Cutting an acyclic C₁₄H₁₆ non-Kekulé diradical into fragments: lower bounds in the Hubbard model

The molecule is C₁₄H₁₆, with the SMILES [CH2]C=CC=C(C=CC=CC=C)C([CH2])=C. Its 14 carbons, numbered in that order, have one π orbital each, and the 13 bonds are 1–2–…–11, 12–13, 5–12 and 12–14. The Hamiltonian is H = −t Σ hᵢⱼ + U Σ nᵢ↑nᵢ↓, where hᵢⱼ = Σσ (c†ᵢσ cⱼσ + h.c.) hops along a bond. Here t = 1 and U = 6, so energies are in units of t.

We bound E₀, the lowest energy of this finite lattice model with 14 π electrons, using interacting pieces of at most six atoms.

Bounds are rounded outwards (lower ones down, upper ones up, after a tiny safety margin that can shift even round values). Gaps and percentages come from the printed numbers.

From above, the best determinant found, with Sᶻ = 1, gives −4.204 and a matrix-product state of bond dimension 200 gives E₀ ≤ −5.463, with a hopping energy of −9.98. For a lower bound, put xᵢ = nᵢ − 1 and qᵢ = xᵢ²/2. Since Σxᵢ = 0, the on-site terms equal 6Σqᵢ. If H is cut into pieces, E₀ is at least the sum of their lowest eigenvalues, each taken over all electron numbers N and spins S (Anderson's bound).

Start with the stars (an atom and its neighbours). A piece that lies inside a larger one is dropped. Each term is shared equally among those of the 10 pieces that contain it. Like pieces share a row.

piece | how many | N, S | energy ≥
−h₁₂ − (1/2)h₂₃ + 6q₁ + 3q₂ + 2q₃ | 2 | 3, 1/2 | −0.8765
−(1/2)(h₂₃ + h₃₄) + 3q₂ + 2(q₃ + q₄) | 2 | 3, 1/2 | −0.5712
−(1/2)(h₃₄ + h₄₅) + 2(q₃ + q₄) + (3/2)q₅ | 2 | 3, 1/2 | −0.6500
−(1/2)(h₄₅ + h₅₆ + h₅,₁₂) + 2(q₄ + q₆) + (3/2)q₅ + 3q₁₂ | 1 | 4, 1 | −0.8322
−(1/2)h₅,₁₂ − (h₁₂,₁₃ + h₁₂,₁₄) + (3/2)q₅ + 3q₁₂ + 6(q₁₃ + q₁₄) | 1 | 4, 1 | −1.2626
−(1/2)(h₆₇ + h₇₈) + 2(q₆ + q₇ + q₈) | 2 | 3, 1/2 | −0.6181

So E₀ ≥ −2×0.8765 − 2×0.5712 − 2×0.6500 − 0.8322 − 1.2626 − 2×0.6181 = −7.5264. The pieces' ground states disagree: ⟨h₂₃⟩ is 0.57 in {1, 2, 3} but 0.83 in {2, 3, 4} (the symmetry-averaged trial state has 0.62), and ⟨q₅⟩ is 0.028 in {5, 12, 13, 14} but 0.126 in {4, 5, 6, 12} (the trial state has 0.071). Moving a little of a term to the piece where it contributes the higher energy raises the sum.

The next table tunes the shares, then adds a free-electron piece that spans the whole graph (its minimum is −Σ|one-electron levels|), and then lets overlapping pieces trade terms Sᵢ·Sⱼ, xᵢxⱼ and longer hops that cancel in the sum.

pieces | how many | atoms in each | equal | tuned | free piece | trades | gap/hopping energy | seconds
bonds | 13 | 2 | −12.631 | −12.422 | −11.348 | −11.348 | 59% | 2.3
stars | 10 | 3–4 | −7.527 | −6.358 | −6.358 | −6.306 | 8.4% | 4.3
connected triples | 14 | 3 | −8.066 | −6.993 | −6.993 | −6.889 | 14% | 4.7
connected sets of four | 16 | 4 | −7.986 | −6.084 | −6.084 | −5.991 | 5.3% | 15
bonds with all their neighbours | 9 | 4–6 | −7.434 | −5.979 | −5.979 | −5.900 | 4.4% | 17

For the bonds with all their neighbours, the three steps remove 74%, 0% and 4% of the equal shares' gap.

Here is a whole certificate on the bonds with all their neighbours, with the shares from the column “tuned” rounded. A piece's slack is its mean in the trial state less its bound.

piece | copies | N, S | energy ≥ | slack
−h₁₂ − 0.95h₂₃ − 0.4h₃₄ + 6q₁ + 5.95q₂ + 4.95q₃ − 0.3q₄ | 1 | 4, 0 | −1.120 | 0.043
−0.05(h₂₃ + h₄₅) − 0.1h₃₄ + 0.05q₂ + 0.4q₃ + 0.6q₄ | 1 | 4, 0 | −0.112 | 0.021
−0.5h₃₄ − 0.7h₄₅ − 0.25h₅₆ − 0.2h₅,₁₂ + 0.65q₃ + 5.55q₄ + 2.8q₅ + 0.35q₆ | 1 | 5, 1/2 | −0.739 | 0.125
−0.1(h₄₅ + h₅,₁₂) − 0.35h₅₆ − 0.25h₆₇ + 0.15q₄ + 1.4q₅ + 2.5q₆ + 0.25q₇ | 1 | 5, 1/2 | −0.378 | 0.069
−0.15(h₄₅ + h₅₆) − 0.7h₅,₁₂ − (h₁₂,₁₃ + h₁₂,₁₄) + 1.95q₅ + 6(q₁₂ + q₁₃ + q₁₄) | 1 | tie, 5 to 7 electrons | −1.241 | 0.048
−0.25(h₅₆ + h₇₈) − 0.5h₆₇ − 0.15q₅ + 3.35q₆ + 2.6q₇ + 0.45q₈ | 1 | 3, 1/2 or 5, 1/2 | −0.478 | 0.078
−0.25h₆₇ − 0.75h₇₈ − 0.6h₈₉ − 0.2q₆ + 3.15q₇ + 5.8q₈ + 0.9q₉ | 1 | 3, 1/2 or 5, 1/2 | −0.792 | 0.107
0.05(q₈ + q₉) | 1 | 2, 0 or 2, 1 | −0.001 | 0.007
−0.4h₈₉ − (h₉,₁₀ + h₁₀,₁₁) − 0.3q₈ + 5.05q₉ + 6(q₁₀ + q₁₁) | 1 | 3, 1/2 or 5, 1/2 | −1.152 | 0.053

So E₀ ≥ −1.120 − 0.112 − 0.739 − 0.378 − 1.241 − 0.478 − 0.792 − 0.001 − 1.152 = −6.013. The slacks add up to 0.551, which is this certificate's gap up to rounding, and 23% of that lies in the piece on {3, 4, 5, 6, 12}. The best entry in the table of all the cuts gives −5.900 ≤ E₀ ≤ −5.463.